# Onsager's bound, improved by the squares of the random-phase approximation: 6 electrons in 6 orbitals of dioxirane with its C–H5 bond stretched to 1.40 Å

Dioxirane (CH₂O₂, SMILES C1OO1, with its heavy atoms numbered from the left), with its C–H5 bond stretched from 1.09 to 1.40 Å. Bond lengths in Å: C–O3 1.36. We keep 6 electrons in 6 localized RHF/6-31G* orbitals, and freeze the other 18. Filled in the mean field: 1 = σ(O2–O3), 2 = σ(C–O3), 3 = σ(C–H5). Empty: 4 = σ*(O2–O3), 5 = σ*(C–H5), 6 = σ*(C–O3). The exchange integrals (pq|pq) listed below are rounded up, to keep the repulsion positive.

H = Σ h_pq E_pq + ½ Σ (pq|rs) (E_pq E_rs − δ_qr E_ps), where E_pq = a†_p↑ a_q↑ + a†_p↓ a_q↓. It is defined by these rounded integrals, in millihartree, with h_pq = h_qp and (pq|rs) = (qp|rs) = (rs|pq). Any others are zero.
h11 = −3383, h22 = −3505, h33 = −2495, h44 = −2448, h55 = −1985, h66 = −2435, h12 = −382, h13 = 22, h14 = 249, h15 = −5, h16 = 43, h23 = −87, h24 = 91, h25 = 8, h26 = 120, h34 = −7, h35 = −325, h36 = −98, h45 = 9, h46 = −53, h56 = −74
(11|11) = 762, (11|22) = 548, (11|33) = 282, (11|44) = 700, (11|55) = 299, (11|66) = 493, (22|22) = 809, (22|33) = 358, (22|44) = 534, (22|55) = 373, (22|66) = 675, (33|33) = 608, (33|44) = 268, (33|55) = 575, (33|66) = 405, (44|44) = 702, (44|55) = 283, (44|66) = 478, (55|55) = 586, (55|66) = 420, (66|66) = 647
(12|12) = 34, (13|13) = 2, (14|14) = 215, (15|15) = 3, (16|16) = 20, (23|23) = 10, (24|24) = 28, (25|25) = 12, (26|26) = 172, (34|34) = 1, (35|35) = 163, (36|36) = 24, (45|45) = 2, (46|46) = 19, (56|56) = 25
(11|12) = 29, (11|13) = −15, (11|15) = 8, (11|16) = −43, (11|23) = −2, (11|24) = −32, (11|25) = −16, (11|26) = −85, (11|35) = 63, (11|36) = 18, (11|46) = 10, (11|56) = 7, (22|12) = 47, (22|13) = −9, (22|14) = −137, (22|15) = 1, (22|16) = −2, (22|23) = 12, (22|24) = −16, (22|25) = −11, (22|26) = −96, (22|34) = 4, (22|35) = 97, (22|36) = 37, (22|45) = −5, (22|46) = 20, (22|56) = 25, (33|12) = 22, (33|13) = 10, (33|15) = −5, (33|16) = 9, (33|23) = 10, (33|24) = −8, (33|25) = 22, (33|26) = 75, (33|35) = 15, (33|36) = 1, (33|46) = 2, (33|56) = 5, (44|12) = 11, (44|13) = −13, (44|15) = 9, (44|16) = −39, (44|23) = −3, (44|24) = −21, (44|25) = −17, (44|26) = −106, (44|35) = 55, (44|36) = 17, (44|46) = 4, (44|56) = 9, (55|12) = 25, (55|13) = 8, (55|15) = −6, (55|16) = 11, (55|23) = 7, (55|24) = −10, (55|25) = 19, (55|26) = 75, (55|35) = 1, (55|46) = 2, (55|56) = 2, (66|12) = 44, (66|13) = −6, (66|14) = −95, (66|16) = 5, (66|23) = 10, (66|24) = −17, (66|25) = −7, (66|26) = −18, (66|34) = 3, (66|35) = 119, (66|36) = 21, (66|45) = −3, (66|46) = 16, (66|56) = 9
(12|13) = −2, (12|14) = −6, (12|15) = −3, (12|16) = −9, (12|24) = −25, (12|26) = 13, (12|34) = 1, (12|35) = 13, (12|36) = 2, (12|45) = 1, (12|46) = 17, (12|56) = −1, (13|16) = 2, (13|23) = 1, (13|24) = 2, (13|25) = 2, (13|26) = 3, (13|35) = −3, (13|36) = 1, (13|46) = −1, (13|56) = 2, (14|23) = 1, (14|24) = −16, (14|25) = 6, (14|26) = 83, (14|34) = −6, (14|36) = −11, (14|45) = 8, (14|46) = −30, (14|56) = −11, (15|23) = 1, (15|24) = 2, (15|25) = 1, (15|26) = −4, (15|35) = 5, (15|36) = 2, (15|46) = −1, (15|56) = 3, (16|23) = 2, (16|24) = 15, (16|25) = 1, (16|26) = 20, (16|34) = −1, (16|35) = 6, (16|36) = −1, (16|45) = −1, (16|46) = −12, (16|56) = −1, (23|24) = 1, (23|25) = 8, (23|26) = 12, (23|35) = 11, (23|36) = 13, (23|46) = −1, (23|56) = 12, (24|26) = −7, (24|34) = −1, (24|35) = −6, (24|45) = −2, (24|46) = −15, (24|56) = 1, (25|26) = 16, (25|35) = −2, (25|36) = 10, (25|46) = −1, (25|56) = 12, (26|34) = −2, (26|35) = 36, (26|36) = −5, (26|45) = 3, (26|46) = −12, (26|56) = −9, (34|46) = 2, (35|36) = 4, (35|56) = −3, (36|45) = −1, (36|46) = 1, (36|56) = 21, (45|56) = −1, (46|56) = 1

Proved bounds are rounded outwards, the gaps between them come from the printed numbers, and a number after “at most” is rounded up. Means, estimates and other approximate numbers below are rounded one at a time, so a list of them can miss its exact total in the last digit, and one that shows as zero may just be small. The bounds and gains that are used to compare choices come from unrounded coefficients, so a proof with rounded ones can differ from them. Choices that are combined are tuned again together, so their gains do not simply add.

The aim is to bound the lowest energy E of 6 electrons from below, by writing H as nonnegative operators plus a one-electron operator. Write E12 for E_pq with p = 1 and q = 2, n1 = E11, T12 = E12 + E21 and |A|² = A†A.

## The repulsion as a sum of squares

Measure the densities from their mean-field values: δn1 = n1 − 2, δn2 = n2 − 2, δn3 = n3 − 2, δn4 = n4, δn5 = n5 and δn6 = n6. Let X_pq be δn_p for p = q and T_pq for p < q, and W = ½ Σ (pq|rs) X_pq X_rs, summed over p ≤ q and r ≤ s. Then H − W = Σ h_pq E_pq + J − S. Here J is the mean field's Hartree potential less its Hartree energy, and S = ½ Σ (pr|rq) E_pq is the self-interaction:
J = −9110 + 3184 n1 + 3430 n2 + 2496 n3 + 3004 n4 + 2494 n5 + 3146 n6 + 196 T12 − 28 T13 − 274 T14 + 8 T15 − 72 T16 + 40 T23 − 112 T24 − 10 T25 − 212 T26 + 8 T34 + 350 T35 + 112 T36 − 10 T45 + 64 T46 + 74 T56
S = 518 n1 + 532.5 n2 + 404 n3 + 483.5 n4 + 395.5 n5 + 453.5 n6 + 41 T12 − 3.5 T13 − 18.5 T14 + 3 T15 − 25.5 T16 + 6 T23 − 27.5 T24 + 2.5 T25 − 56.5 T26 + T34 + 22.5 T35 + 17.5 T36 + 0.5 T45 + 6 T46 + 15.5 T56

Completing the square in each X in turn (a Cholesky factorization) writes W as a sum of squares of Hermitian operators, whose weights are all positive: δn1 381, δn2 207, δn3 223, δn4 28, δn5 20, δn6 27, T12 13, T13 0.55, T14 79, T15 1.2, T16 4.4, T23 4.1, T24 1.7, T25 1.6, T26 24, T34 0.35, T35 37, T36 1.1, T45 0.68, T46 0.91, T56 1.4. Dropping W, as Onsager did, leaves
H ≥ −9110 − 717 n1 − 607.5 n2 − 403 n3 + 72.5 n4 + 113.5 n5 + 257.5 n6 − 227 T12 − 2.5 T13 − 6.5 T14 − 3.5 T16 − 53 T23 + 6.5 T24 − 4.5 T25 − 35.5 T26 + 2.5 T35 − 3.5 T36 − 1.5 T45 + 5 T46 − 15.5 T56
A one-electron operator is least when the lowest eigenvectors of its matrix are filled with two electrons each. Its eigenvalues, rounded down, are −898.8, −457.9, −372.7, 72.5, 111.9 and 260.7, so E ≥ −9110 − 2·898.8 − 2·457.9 − 2·372.7 = −12568.8. Here and below, weights and slacks are shown rounded, but the weights' signs and the bounds on the eigenvalues were checked in exact arithmetic.

## A trial state

H is small enough to diagonalize numerically, so we use the ground state and its energy to choose a short trial state, allowing up to seven configurations and 26 determinants in all. For an upper bound, mix these configurations, where |↑↓2↑0↓⟩ means a†_1↑ a†_2↓ a†_3↑ a†_3↓ a†_4↑ a†_6↓ acting on the vacuum, and so on:
φ1 = |222000⟩
φ2 = |022200⟩
φ3 = |220020⟩
φ4 = |202002⟩
φ5 = |↑↑2↓0↓⟩ + |↑↓2↑0↓⟩ − 2|↑↓2↓0↑⟩ − 2|↓↑2↑0↓⟩ + |↓↑2↓0↑⟩ + |↓↓2↑0↑⟩
φ6 = |↑↓2200⟩ − |↓↑2200⟩
φ7 = |2↑↑0↓↓⟩ − 2|2↑↓0↑↓⟩ + |2↑↓0↓↑⟩ + |2↓↑0↑↓⟩ − 2|2↓↑0↓↑⟩ + |2↓↓0↑↑⟩
The determinant |222000⟩ has the energy −2·3383 − 2·3505 − 2·2495 + 762 + 809 + 608 + 4·548 + 4·282 + 4·358 − 2·34 − 2·2 − 2·10 = −11927. By the Slater–Condon rules, the lower triangle of ⟨φi|H + 11927|φj⟩ is
φ1: 0
φ2: 215, 1712
φ3: 163, 0, 1120
φ4: 172, 0, 0, 1946
φ5: −498, −396, 0, −396, 23556
φ6: 32, −508, 0, 0, −90, 3216
φ7: 216, 0, 144, 144, 0, 0, 19716
Take ψ = 200 φ1 − 25 φ2 − 27 φ3 − 16 φ4 + 3 φ5 − 6 φ6 − 2 φ7. Then ⟨ψ|H + 11927|ψ⟩ = −3094076 and ⟨ψ|ψ⟩ = 41838, so E ≤ −11927 − 3094076/41838 ≤ −12000.9.

## Where the slack is

Dropping W treats every X as if it could stay at zero. But in |222000⟩ a transition density T_ia, from an orbital i to an emptier orbital a, has ⟨T_ia²⟩ = n_i − n_a, so the loss should be near ½ Σ (n_i − n_a)(ia|ia) = 215 + 3 + 20 + 28 + 12 + 172 + 1 + 163 + 24 = 638. The bounds are in fact about 567.9 apart, of which ⟨W⟩ in ψ is 506.8, and 61.1 is the one-electron operator's mean in ψ above its minimum.

## Squares that nearly vanish on the ground state

The de-excitation E_ia gives zero on the mean-field state, so a square built around it wastes little. With a little T_ia added, w E_ia + c T_ia = (w + c) E_ia + c E_ai has the form of an annihilation operator of the random-phase approximation. For any C = Σ c_pq X_pq and w > 0,
|w E_ia + C|²/w = w E_ai E_ia + ½ (T_ia C + C T_ia) + C²/w + ½ [E_ai − E_ia, C].
The two middle terms come out of W. The commutator is a one-electron operator, by [E_pq, E_rs] = δ_qr E_ps − δ_ps E_rq. The first term has to be paid for by the gap between the two orbitals' levels, which are the coefficients of n_i and n_a in the bound on H above. The operator E_ai E_ia is at most 2, and vanishes if a is empty or i is full, so for any split w = u + v with u, v ≥ 0,
2u (2 − n_i) + 2v n_a − w E_ai E_ia ≥ 0.
Subtracting this from H raises level i by 2u and lowers level a by 2v. For an estimate take C = c T_ia alone. It uses up the term ½ K T_ia² of W, where K = (ia|ia), when c + c²/w = K/2, and its commutator c (n_a − n_i) then gains c for each electron that i has more than a. The levels meet when 2w + 2c reaches their gap Δ, which gives c = KΔ/(2K + 2Δ).

| excitation i → a | K | Δ | c | w | estimated gain |
| --- | --- | --- | --- | --- | --- |
| 1 → 4 | 215 | 789.5 | 84.5 | 310 | 169 |
| 1 → 5 | 3 | 830.5 | 1.5 | 414 | 3 |
| 1 → 6 | 20 | 974.5 | 10 | 477 | 20 |
| 2 → 4 | 28 | 680 | 13.4 | 327 | 27 |
| 2 → 5 | 12 | 721 | 6 | 355 | 12 |
| 2 → 6 | 172 | 865 | 71.7 | 361 | 143 |
| 3 → 4 | 1 | 475.5 | 0.5 | 237 | 1 |
| 3 → 5 | 163 | 516.5 | 62 | 196 | 124 |
| 3 → 6 | 24 | 660.5 | 11.6 | 319 | 23 |

Excitations that share an orbital have to share its distance from the Fermi level, so begin with the best set that share none, leaving out any that gains under a tenth as much as the largest. That is 1 → 4, 2 → 6 and 3 → 5, for an estimated gain of 436. Once T_ia² is used up, W can stay positive only if its other terms with T_ia go too. So each further X_pq enters C with about (ia|pq)/(1 + 2c/w), less whatever any other squares already take of that coupling. Since all the levels have to fit around one Fermi level, we take w and its split into u and v from a numerical optimization of every coefficient, and then tune them to suit this rule for C.

For 1 → 4 take u = 150 and v = 53:
600 − 300 n1 + 106 n4 − 203 E41E14 ≥ 0
|203 E14 + C14|²/203 ≥ 0, with C14 = 75.9 T14 + 8.1 δn1 − 70.7 δn2 − 6.5 δn3 + 9.9 δn4 − 6.6 δn5 − 52.8 δn6 − 4.5 T12 − 0.3 T13 + 0.4 T15 − 1.7 T16 − 0.4 T23 − 8.8 T24 + 2.1 T25 + 24.7 T26 − 3.3 T34 − 0.9 T35 − 5.9 T36 + 4.4 T45 − 16.5 T46 − 5.7 T56
½ [E41 − E14, C14] = −75.9 n1 + 75.9 n4 + 4.4 T12 + 1.65 T13 − 0.9 T14 − 2.2 T15 + 8.25 T16 − 2.25 T24 − 0.15 T34 + 0.2 T45 − 0.85 T46

For 2 → 6 take u = 53 and v = 150:
212 − 106 n2 + 300 n6 − 203 E62E26 ≥ 0
|203 E26 + C26|²/203 ≥ 0, with C26 = 62.8 T26 − 56.6 δn1 − 53 δn2 + 46.9 δn3 − 69.6 δn4 + 47.5 δn5 − 8.3 δn6 + 8.2 T12 + 2 T13 + 24.7 T14 − 2.8 T15 + 12.4 T16 + 7 T23 − 2.8 T24 + 9.7 T25 − 0.7 T34 + 11.8 T35 − 2.4 T36 + 1.2 T45 − 5 T46 − 4.6 T56
½ [E62 − E26, C26] = −62.8 n2 + 62.8 n6 − 6.2 T12 + 4.1 T16 + 1.2 T23 + 2.5 T24 + 2.3 T25 − 22.35 T26 + 3.5 T36 − 1.4 T46 + 4.85 T56

For 3 → 5 take u = 90 and v = 82:
360 − 180 n3 + 164 n5 − 172 E53E35 ≥ 0
|172 E35 + C35|²/172 ≥ 0, with C35 = 59.8 T35 + 41.1 δn1 + 60.4 δn2 + 5.6 δn3 + 37.3 δn4 − 2.7 δn5 + 70.4 δn6 + 7.1 T12 − 1.9 T13 − 0.8 T14 + 3.1 T15 + 2.7 T16 + 6 T23 − 3.4 T24 − 1.8 T25 + 10 T26 + 2.5 T36 − 0.1 T45 + 0.3 T46 − 1.5 T56
½ [E53 − E35, C35] = −59.8 n3 + 59.8 n5 − 1.55 T13 − 0.95 T15 + 0.9 T23 + 3 T25 + 0.05 T34 + 4.15 T35 + 0.75 T36 + 1.25 T56

Subtract all these nonnegative operators from H. An exact Cholesky factorization confirms that what remains of W is still a sum of squares. Its terms in the T_ia² are roughly
0.21 T14² + 1.4 T15² + 9.2 T16² + 14 T24² + 5.5 T25² + 0.19 T26² + 0.44 T34² + 0.22 T35² + 12 T36²
Dropping it leaves
H ≥ −10282 − 341.1 n1 − 438.7 n2 − 163.2 n3 − 109.4 n4 − 110.3 n5 − 105.3 n6 − 225.2 T12 − 2.6 T13 − 5.6 T14 + 3.15 T15 − 15.85 T16 − 55.1 T23 + 6.25 T24 − 9.8 T25 − 13.15 T26 + 0.1 T34 − 1.65 T35 − 7.75 T36 − 1.7 T45 + 7.25 T46 − 21.6 T56
Its eigenvalues, rounded down, are −625.6, −192.7, −129.6, −128.8, −109.8 and −81.7, so E ≥ −10282 − 2·625.6 − 2·192.7 − 2·129.6 = −12177.8.

The lower bound is at most 176.9 below the upper bound. Evaluating each nonnegative part in ψ shows where that slack lies.

| part | slack |
| --- | --- |
| the bound on E41E14 | 6.9 |
| the square for 1 → 4 | 18.6 |
| the bound on E62E26 | 3.0 |
| the square for 2 → 6 | 21.0 |
| the bound on E53E35 | 6.1 |
| the square for 3 → 5 | 10.6 |
| what remains of W | 88.4 |
| the one-electron part | 22.2 |
| rounding of the total and of the rows above | 0.1 |

## What to add next

- A square for another excitation takes its exchange integral out of W, but competes for the same gaps.
- The bound on E_ai E_ia is loose when both electrons have moved from i to a. Squares of pair operators can put that slack to use. A plain square leaves a loss of K − 2c = K²/(K + Δ), which is roughly twice the pair's true correlation energy, so they should win back about half of that.
- Any sum q of the δn is an integer, so q(q + 1) ≥ 0 and q(q − 1) ≥ 0. Subtracting a multiple of the first spends some of W to lower those orbitals' levels, and of the second to raise them, which can leave more room for u and v.
- A leftover term in T_ia lets the one-electron part mix i and a without paying any repulsion. Centring the squares on another density adds that density's potential, which can cancel the term.

With every coefficient optimized numerically, the inequalities used so far would give about −12175.6. The table has a selection of candidates. Of the other excitations, we try only the five with the largest estimated gains. The last column is how much each candidate would add to that, optimized in the same way (computed, not proved).

| candidate | evidence | gain |
| --- | --- | --- |
| a square for 1 → 5 | what remains of W's T15² term is 3 in ψ, and level 5 is now 231 above level 1 | 3.4 |
| a square for 1 → 6 | what remains of W's T16² term is 18 in ψ, and level 6 is now 236 above level 1 | 9.0 |
| a square for 2 → 4 | what remains of W's T24² term is 26 in ψ, and level 4 is now 329 above level 2 | 17.5 |
| a square for 2 → 5 | what remains of W's T25² term is 11 in ψ, and level 5 is now 328 above level 2 | 7.2 |
| a square for 3 → 6 | what remains of W's T36² term is 23 in ψ, and level 6 is now 58 above level 3 | 11.8 |
| pair squares for 1 → 4 | ½ K²/(K + Δ) ≈ 23.0 | 17.8 |
| pair squares for 2 → 6 | ½ K²/(K + Δ) ≈ 14.3 | 13.2 |
| pair squares for 3 → 5 | ½ K²/(K + Δ) ≈ 19.6 | 14.0 |
| a downward shift of levels 3 and 5 | now at −163 and −110 | 0.0 |
| an upward shift of levels 3 and 5 | now at −163 and −110 | 0.0 |
| new centres | T16 has the coefficient −16, and level 6 is now 236 above level 1 | 6.3 |

Go through the best candidates in order of gain, keeping each that still adds enough to those already kept, up to three now and two more in a second and last round. What counts as enough is set afresh in each round, from its best gain and the distance to the upper bound. Take pair squares for 1 → 4, a square for 2 → 4 and pair squares for 3 → 5, for a bound of about −12126.0.

After that the others would add: a square for 1 → 5, 4.2; a square for 1 → 6, 7.4; a square for 2 → 5, 8.6; a square for 3 → 6, 11.4; pair squares for 2 → 6, 13.5; a downward shift of levels 3 and 5, 0.0; an upward shift of levels 3 and 5, 0.0; new centres, 4.1.

Take pair squares for 2 → 6 as well, for a bound of about −12112.5.

## The improved proof

Start again from Onsager's form of H, with new weights and with operators D in place of the C. The weights are found as before, and the D follow the same rule as the C. With that rule and the rounding, the proof can fall short of the optimized bound.

With the pair operator P_p = a_p↓ a_p↑, the bound on E_ai E_ia still holds after subtracting 2u |P_i†|² + 2v |P_a|². Put in their place 2u |P_i† + t P_a†|² + 2v |P_a + t P_i|², which nearly vanish if −t is near the amplitude for moving the pair from i to a. Since 2 (P_a†P_i + P_i†P_a) = T_ia² − 2 E_ai E_ia + n_a − n_i, 2|P_i|² ≤ n_i and 2|P_a†|² ≤ 2 − n_a, that gives
2u (2 − n_i) + 2v n_a + ½ s (T_ia² + n_a − n_i) + u t² (2 − n_a) + v t² n_i − w E_ai E_ia ≥ 0,
where s = 2 (u + v) t and w = u + v + s. We round u t² and v t² up.

For 1 → 4 take u = 150, v = 37 and s = 66, so that t ≈ 0.18:
609.4 − 331.8 n1 + 102.3 n4 + 33 T14² − 253 E41E14 ≥ 0
|253 E14 + D14|²/253 ≥ 0, with D14 = 57.8 T14 + 10.5 δn1 − 84.1 δn2 − 9.3 δn3 + 13.3 δn4 − 9.6 δn5 − 63.7 δn6 − 6.4 T12 − 0.4 T13 + 0.6 T15 − 1.9 T16 − 0.6 T23 − 9.2 T24 + 2.2 T25 + 31.1 T26 − 4 T34 − 1.2 T35 − 7.1 T36 + 5.2 T45 − 20.2 T46 − 6.7 T56
½ [E41 − E14, D14] = −57.8 n1 + 57.8 n4 + 4.6 T12 + 2 T13 − 1.4 T14 − 2.6 T15 + 10.1 T16 − 3.2 T24 − 0.2 T34 + 0.3 T45 − 0.95 T46

For 2 → 6 take u = 33, v = 130 and s = 53, so that t ≈ 0.16:
133.8 − 89 n2 + 285.6 n6 + 26.5 T26² − 216 E62E26 ≥ 0
|216 E26 + D26|²/216 ≥ 0, with D26 = 45.3 T26 − 66.2 δn1 − 59.3 δn2 + 53.8 δn3 − 81 δn4 + 54.7 δn5 − 8.9 δn6 + 9.3 T12 + 2.4 T13 + 26.6 T14 − 3.2 T15 + 14.3 T16 + 8 T23 − 2.6 T24 + 11.1 T25 − 0.7 T34 + 13 T35 − 2.5 T36 + 1.2 T45 − 5.1 T46 − 5 T56
½ [E62 − E26, D26] = −45.3 n2 + 45.3 n6 − 7.15 T12 + 4.65 T16 + 1.25 T23 + 2.55 T24 + 2.5 T25 − 25.2 T26 + 4 T36 − 1.3 T46 + 5.55 T56

For 3 → 5 take u = 92, v = 62 and s = 53, so that t ≈ 0.17:
373.6 − 208.6 n3 + 147.7 n5 + 26.5 T35² − 207 E53E35 ≥ 0
|207 E35 + D35|²/207 ≥ 0, with D35 = 44.5 T35 + 49.2 δn1 + 71.9 δn2 + 5.8 δn3 + 45.1 δn4 − 4.1 δn5 + 83.2 δn6 + 7.9 T12 − 2.3 T13 − T14 + 3.8 T15 + 3.2 T16 + 7 T23 − 3.4 T24 − 2.3 T25 + 12.5 T26 + 3 T36 − 0.1 T45 + 0.1 T46 − 1.7 T56
½ [E53 − E35, D35] = −44.5 n3 + 44.5 n5 − 1.9 T13 − 1.15 T15 + 1.15 T23 + 3.5 T25 + 0.05 T34 + 4.95 T35 + 0.85 T36 + 1.5 T56

For 2 → 4 take u = 33 and v = 0:
132 − 66 n2 − 33 E42E24 ≥ 0
|33 E24 + D24|²/33 ≥ 0, with D24 = 10.3 T24 − 19.2 δn1 − 13 δn2 − 4.4 δn3 − 12.6 δn4 − 5.9 δn5 − 11.7 δn6 − 15.4 T12 + 1.2 T13 − 1.2 T14 + 1.3 T15 + 9.4 T16 + 0.8 T23 + 0.2 T25 − 0.4 T26 − 0.8 T34 − 0.5 T35 − 0.3 T36 − T45 − 10.2 T46 + 0.2 T56
½ [E42 − E24, D24] = −10.3 n2 + 10.3 n4 + 0.6 T12 − 7.7 T14 + 0.4 T23 − 0.2 T24 + 0.5 T25 + 5.1 T26 + 0.4 T34 + 0.1 T45 − 0.2 T46

Subtract all these nonnegative operators from H. An exact Cholesky factorization confirms that what remains of W is still a sum of squares. Its terms in the T_ia² are roughly
0.17 T14² + 1.3 T15² + 6.3 T16² + 0.063 T24² + 5.4 T25² + 0.12 T26² + 0.42 T34² + 0.14 T35² + 12 T36²
Dropping it leaves
H ≥ −10358.8 − 327.4 n1 − 396.9 n2 − 149.9 n3 − 97.9 n4 − 78.7 n5 − 73.4 n6 − 225.05 T12 − 2.6 T13 + 2.6 T14 + 3.75 T15 − 18.25 T16 − 55.8 T23 + 7.35 T24 − 11 T25 − 15.4 T26 − 0.25 T34 − 2.45 T35 − 8.35 T36 − 1.9 T45 + 7.45 T46 − 22.55 T56
Its eigenvalues, rounded down, are −595.7, −175.4, −107.4, −100.9, −94.9 and −50.2, so E ≥ −10358.8 − 2·595.7 − 2·175.4 − 2·107.4 = −12115.8.

The lower bound is at most 114.9 below the upper bound. Evaluating each nonnegative part in ψ shows where that slack lies.

| part | slack |
| --- | --- |
| the bound on E41E14 | 2.1 |
| the square for 1 → 4 | 5.9 |
| the bound on E62E26 | 3.0 |
| the square for 2 → 6 | 10.7 |
| the bound on E53E35 | 1.0 |
| the square for 3 → 5 | 2.3 |
| the bound on E42E24 | 1.1 |
| the square for 2 → 4 | 11.8 |
| what remains of W | 55.5 |
| the one-electron part | 21.4 |
| rounding of the total and of the rows above | 0.1 |

## Result

So −12115.8 ≤ E ≤ −12000.9 is proved for this Hamiltonian. The window is 114.9 millihartree wide, against the 73.9 by which the upper bound lies below the mean-field determinant. Diagonalizing in floating point gives E ≈ −12006.8, which isn't part of the proof.